Two-electron density-matrix bounds for carbamic acid (CH₃NO₂) with C–O1 at 2.7 Å, (8e, 8o)

The model geometry is planar Cs, with these bond lengths in Å: C–N 1.35; C–O1 1.35; C–O2 1.20; N–H1 1.00; N–H2 1.00; O1–H3 0.97. Angles: O1–C–N 111°, O2–C–N 126°, H1–N–C 119°, H2–N–C 120°, H3–O1–C 109°. Dihedrals: O1–C–N–H1 180°, H3–O1–C–N 180°. From there C–O1 is set to 2.7 Å, the pieces moving rigidly. H is the Coulomb Hamiltonian of 8 electrons in the 8 natural orbitals of a ¹A′ CASSCF/cc-pVDZ solution, with 12 inner orbitals (10 a′, 2 a″) kept full. This finite model is defined by its integrals in double precision, and its lower bounds say nothing about the continuum.

Orbitals (Cs labels; main atomic weights; outer means beyond the valence shells):
1 (a′): σ(O1–H3); O1 2p 65%, H3 1s 30%
2 (a′): mixed; O2 2p 69%, C 2p 21%
3 (a″): π(C–O2); O2 2p 75%, C 2p 21%
4 (a′): σ(C–O1); O1 2p 56%, C 2p 20%
5 (a′): σ*(C–O1); O1 2p 44%, C 2p 26%
6 (a″): π*(C–N, C–O2); C 2p 58%, O2 2p 22%, non-valence 12%
7 (a′): σ*(O1–H3); H3 1s 60%, O1 2p 23%
8 (a′): partly outer O2 p

The determinant Φ with occupations |22220000⟩ lies at −243.5744 hartree. E is H's lowest singlet eigenvalue, in millihartree (mEh) from there, and −E will be called the correlation energy. How closely does each positivity condition bound E, and what does it forbid?

Energy bounds are rounded outwards (lower ones down, upper ones up). The gaps and percentages that follow come from the printed numbers, and are rounded down where marked ≥.

⟨H⟩ is linear in the one- and two-electron density matrices (the moments), so its minimum under conditions that every state obeys is a lower bound, here certified in interval arithmetic. The minimizing moments are called the optimum. With annihilators a, occupations n = a†a and their total N, ⟨B†B⟩ ≥ 0 for any linear combination B of monomials aa (D), a†a† (Q) or a†a (G). For aaa (T1) or a†aa (T2), the three-electron terms cancel in ⟨B†B + BB†⟩ ≥ 0. The moments are spin-invariant, and obey the sum rules ⟨X(N − 8)⟩ = ⟨XS_z⟩ = 0 for X = 1 or a†a. So the 8 electrons form 10 singlet and 18 triplet pairs, as do the 8 holes. The 616 distinct moments fill blocks of these sizes.
operators | A′ | A″
D, Q, spin 0 | 24 | 12
D, Q, spin 1 | 16 | 12
G, spin 0 | 40 | 24
G, spin 1 | 40 | 24
T1, spin 1/2 | 94 | 74
T1, spin 3/2 | 26 | 30
T2, spin 1/2 | 288 | 224
T2, spin 3/2 | 120 | 104

H couples Φ by V = 223 mEh to a function with occupations |22202000⟩ that lies Δ = 210 above it, so those two alone reach about Δ/2 − √(V² + Δ²/4) = −141. Full CI (924 ¹A′ functions) gives a state Ψ with the leading weights |22220000⟩ 0.692, |22202000⟩ 0.256, |22020200⟩ 0.0096, |21121100⟩ 0.0085, |02220020⟩ 0.0073, |22002200⟩ 0.0035 and occupations 1.976, 1.971, 1.953, 1.459, 0.554, 0.048, 0.024, 0.015. Ψ proves E ≤ −234.441 and is numerically exact, so a lower bound's gap to that is its own slack. Among cheaper upper bounds, CISD (87 functions) gives −207, CISDT (299 functions) gives −214.6 and CISDTQ (625 functions) gives −233.75.

In the ladder, Pauli caps each spin orbital at one electron. An eigenvalue is the least value of a condition's mean square over B with coefficients of norm 1, and the last column has those below −10⁻⁵ of the next two conditions, at each optimum.
conditions | E ≥ | gap | gap over −E | seconds | eigenvalues
D | −7311 | 7076.559 | 3018% | 0.2 | Q −3.0, G −12
D+Pauli | −6491 | 6256.559 | 2669% | 0.1 | Q −1.0, G −6.0
DQ | −1447 | 1212.559 | 517% | 0.2 | G −2.2, T1 −0.50
DG | −257.9 | 23.459 | 10% | 0.3 | Q −0.11, T1 −0.11
DQG | −243.93 | 9.489 | 4.0% | 0.3 | T1 −0.0092, T2 −0.013
DQG+T1 | −237.46 | 3.019 | 1.3% | 0.8 | T2 −0.0065
DQG+T2 | −234.934 | 0.493 | 0.21% | 5.2 | T1 −0.00012
DQG+T1+T2 | −234.922 | 0.481 | 0.21% | 6.0 | –

D alone lets orbital 1 [σ(O1–H3)] hold 3.74 electrons, and Pauli closes 12% of the D gap.

The D+Pauli optimum violates Q, for example on orbital 1 [σ(O1–H3)]. For B = a†₁↑a†₁↓, B†B = (1−n₁↑)(1−n₁↓) = 1 − n₁↑ − n₁↓ + n₁↑n₁↓ has the mean 0.011 in Ψ, but −0.865 in that optimum. In all, Q closes 81% of the D+Pauli gap. Imposing this inequality alone gives E ≥ −5911, or 11% of the gain from Q.

The DQ optimum violates G, for example on orbitals 3 [π(C–O2)], 6 [π*(C–N, C–O2)] and 7 [σ*(O1–H3)]. Take B₁ = a†₆↑a₇↓ and B₂ = a†₃↑a₇↓.
rounded mean of | Ψ | DQ
B₁†B₁ = (1−n₆↑)n₇↓ = n₇↓ − n₆↑n₇↓ | 0.012 | 0.103
B₂†B₂ = (1−n₃↑)n₇↓ = n₇↓ − n₃↑n₇↓ | 0.000 | −0.153
B₁†B₂ = −n₇↓a†₃↑a₆↑ | 0.000 | 0.488
The last column's −0.153 for B₂ is already impossible, and the cross term makes it worse. For B = B₁ − B₂, ⟨B†B⟩ = 0.103 − 0.153 − 2×0.488 = −1.026, against 0.012 in Ψ. In all, G closes 99.2% of the DQ gap. Imposing this 2×2 block alone gives E ≥ −1445, or 0.2% of the gain from G. All of G on these 3 orbitals gives E ≥ −1439, or 0.7% of that gain.

The DG optimum violates Q, for example on orbitals 2 [mixed], 4 [σ(C–O1)] and 5 [σ*(C–O1)]. Take B₁ = a†₅↑a†₅↓, B₂ = a†₄↑a†₄↓ and B₃ = a†₂↑a†₂↓.
rounded mean of | Ψ | DG
B₁†B₁ = (1−n₅↑)(1−n₅↓) = 1 − n₅↑ − n₅↓ + n₅↑n₅↓ | 0.715 | 0.664
B₂†B₂ = (1−n₄↑)(1−n₄↓) = 1 − n₄↑ − n₄↓ + n₄↑n₄↓ | 0.265 | 0.249
B₃†B₃ = (1−n₂↑)(1−n₂↓) = 1 − n₂↑ − n₂↓ + n₂↑n₂↓ | 0.004 | 0.007
B₁†B₂ = a₅↓a₅↑a†₄↑a†₄↓ = a†₄↑a†₄↓a₅↓a₅↑ | −0.434 | −0.407
B₁†B₃ = a₅↓a₅↑a†₂↑a†₂↓ = a†₂↑a†₂↓a₅↓a₅↑ | −0.022 | −0.110
B₂†B₃ = a₄↓a₄↑a†₂↑a†₂↓ = a†₂↑a†₂↓a₄↓a₄↑ | 0.013 | −0.030
For B = B₁ + B₂ + B₃, the last column gives ⟨B†B⟩ = 0.664 + 0.249 + 0.007 − 2×0.407 − 2×0.110 − 2×0.030 = −0.174, against 0.098 in Ψ. In all, Q closes 60% of the DG gap. Imposing this 3×3 block alone gives E ≥ −256.0, or 14% of the gain from Q. All of Q on these 3 orbitals gives E ≥ −248.88, or 65% of that gain.

The DQG optimum violates T1, for example on orbitals 1 [σ(O1–H3)], 4 [σ(C–O1)] and 7 [σ*(O1–H3)]. For B = a₇↓a₄↑a₁↑ (braces are anticommutators), {B†, B} = n₁↑n₄↑n₇↓ + (1−n₁↑)(1−n₄↑)(1−n₇↓) = 1 − n₁↑ − n₄↑ − n₇↓ + n₁↑n₄↑ + n₁↑n₇↓ + n₄↑n₇↓ has the rounded mean 0.000 in Ψ, but −0.006 in that optimum. In all, T1 closes 68% of the DQG gap. Imposing this inequality alone gives E ≥ −243.29, or 9.9% of the gain from T1. All of T1 on these 3 orbitals gives E ≥ −243.24, or 11% of that gain.

The DQG optimum violates T2, for example on orbitals 1 [σ(O1–H3)], 5 [σ*(C–O1)] and 7 [σ*(O1–H3)]. For B = a†₅↓a₇↑a₁↓, {B†, B} = n₁↓(1−n₅↓)n₇↑ + (1−n₁↓)n₅↓(1−n₇↑) = n₅↓ − n₁↓n₅↓ + n₁↓n₇↑ − n₅↓n₇↑ has the rounded mean 0.000 in Ψ, but −0.006 in that optimum. In all, T2 closes 95% of the DQG gap. Imposing this inequality alone gives E ≥ −243.52, or 4.6% of the gain from T2. All of T2 on these 3 orbitals gives E ≥ −243.27, or 7.3% of that gain.

The DQG+T1 optimum violates T2, for example on orbitals 1 [σ(O1–H3)], 3 [π(C–O2)] and 7 [σ*(O1–H3)]. Take B₁ = a†₁↓a₇↓a₇↑, B₂ = n₁↓a₁↑, B₃ = n₃↓a₁↑ and B₄ = n₇↑a₁↑, with {B₁†, B₃} = 0.
rounded mean of | Ψ | DQG+T1
{B₁†, B₁} = (1−n₁↓)n₇↑n₇↓ + n₁↓(1−n₇↑)(1−n₇↓) = n₁↓ − n₁↓n₇↑ − n₁↓n₇↓ + n₇↑n₇↓ | 0.99748 | 0.99653
{B₂†, B₂} = n₁↑n₁↓ + (1−n₁↑)n₁↓ | 0.98794 | 0.98736
{B₃†, B₃} = n₁↑n₃↓ + (1−n₁↑)n₃↓ | 0.97659 | 0.97472
{B₄†, B₄} = n₁↑n₇↑ + (1−n₁↑)n₇↑ | 0.01204 | 0.01262
{B₁†, B₂} = a†₇↑a†₇↓a₁↓a†₁↓a₁↓a₁↑ = a†₇↑a†₇↓a₁↓a₁↑ | −0.10313 | −0.10355
{B₁†, B₄} = a†₇↑a₇↑a₁↑a†₇↑a†₇↓a₁↓ = −a†₇↑a†₇↓a₁↓a₁↑ | 0.10313 | 0.10355
{B₂†, B₃} = n₁↑n₁↓n₃↓ + (1−n₁↑)n₁↓n₃↓ = n₁↓n₃↓ | 0.96481 | 0.96841
{B₂†, B₄} = n₁↑n₁↓n₇↑ + (1−n₁↑)n₁↓n₇↑ = n₁↓n₇↑ | 0.00076 | 0.00123
{B₃†, B₄} = n₁↑n₃↓n₇↑ + (1−n₁↑)n₃↓n₇↑ = n₃↓n₇↑ | 0.01176 | 0.00633
For B = B₁ + 3B₂ − 3B₃ − 7B₄, the last column gives ⟨B†B + BB†⟩ = 0.99653 + 9×0.98736 + 9×0.97472 + 49×0.01262 − 6×0.10355 − 14×0.10355 − 18×0.96841 − 42×0.00123 + 42×0.00633 = −0.01455, against 0.30103 in Ψ. In all, T2 closes 84% of the DQG+T1 gap. Imposing this 4×4 block alone gains next to nothing. All of T2 on these 3 orbitals gains next to nothing.

The optima's moments, here and above, are uncertified. In this selection, n with no arrow counts both spins, and S is an orbital's spin.
rounded mean of | Ψ | DQG+T1+T2 | DQG+T1 | DQG | DQ
n₁ | 1.976 | 1.976 | 1.975 | 1.972 | 1.000
n₂ | 1.971 | 1.971 | 1.969 | 1.965 | 1.359
n₃ | 1.953 | 1.952 | 1.949 | 1.946 | 1.136
n₄ | 1.459 | 1.460 | 1.469 | 1.475 | 1.123
n₅ | 0.554 | 0.554 | 0.546 | 0.544 | 1.162
n₆ | 0.048 | 0.048 | 0.051 | 0.053 | 0.864
n₇ | 0.024 | 0.024 | 0.025 | 0.027 | 1.000
n₈ | 0.015 | 0.015 | 0.015 | 0.017 | 0.357
a†₅↑a†₅↓a₄↓a₄↑ | −0.434 | −0.434 | −0.432 | −0.430 | −0.052
a†₆↑a†₆↓a₃↓a₃↑ | −0.114 | −0.115 | −0.118 | −0.124 | −0.041
a†₇↑a†₇↓a₁↓a₁↑ | −0.103 | −0.103 | −0.104 | −0.108 | 0.000
S₃·S₆ | −0.012 | −0.012 | −0.013 | −0.012 | 0.000
S₂·S₅ | −0.007 | −0.007 | −0.007 | −0.009 | −0.068

So −234.922 ≤ E ≤ −234.441. CISD provably holds at least 207/243.93 ≥ 84.8% of the correlation energy by DQG, and 207/234.922 ≥ 88.1% by DQG+T1+T2.